Bound states of a waveguide dead end with one lead

· · ↑
· A B
C D ·

A to D are unit squares. The arrow continues its row or column to infinity. With hard walls, bound the eigenvalues λₙ of −∇² below the continuum.

Bounds are rounded outwards (lower ones down, upper ones up). Gaps and binding energies come from the printed numbers.

The lead is 1 wide, so the continuum's edge is π² = 9.869604. Cutting off the lead and separating these pieces, with Neumann conditions on all sides that aren't entirely wall, can only lower any level that lies below the edge:

piece | size | hard on | levels/π²
AB | 2×1 | left, right | (1/2)² + 0 = 1/4; too high: 1 + 0 = 1
CD | 2×1 | left, right, bottom | (1/2)² + (1/2)² = 1/2; too high: 1 + (1/2)² = 5/4

With two values below 1, at most two levels lie there. Hard walls around AB give 5/4, too high to show binding.

Cut each lead off. A hard wall at the cut raises the levels. A Robin wall with the coefficient κ = √(t − ε), where t is that lead's threshold, can only lower any level that lies below the energy ε. With ε at the edge, finite elements (Lehmann–Goerisch from below, Ritz from above) bracket the count:

lead kept, in widths | Robin levels ≥ | hard levels ≤ | count | time
0 | 7.543, 9.948 | 8.669, 12.06 | 1 | 0.3 s
1/2 | 8.061, 9.974 | 8.323, 10.83 | 1 | 0.3 s
3/2 | 8.176, 9.940 | 8.198, 10.26 | 1 | 0.4 s

Putting ε at the level gives the lower bound below, and trial tails that decay at the rate κ give the upper one. Binding is the edge minus the upper bound.

n | κ | lower | upper | binding/edge | gap/binding
1 | 1.296 | 8.18682 | 8.18702 | 17.0% | 0.012%

So exactly one level lies below the edge. The maps give the trial probabilities in percent (uncertified).

n = 1, with 7% in the lead:
 · 38 27
 4 24  ·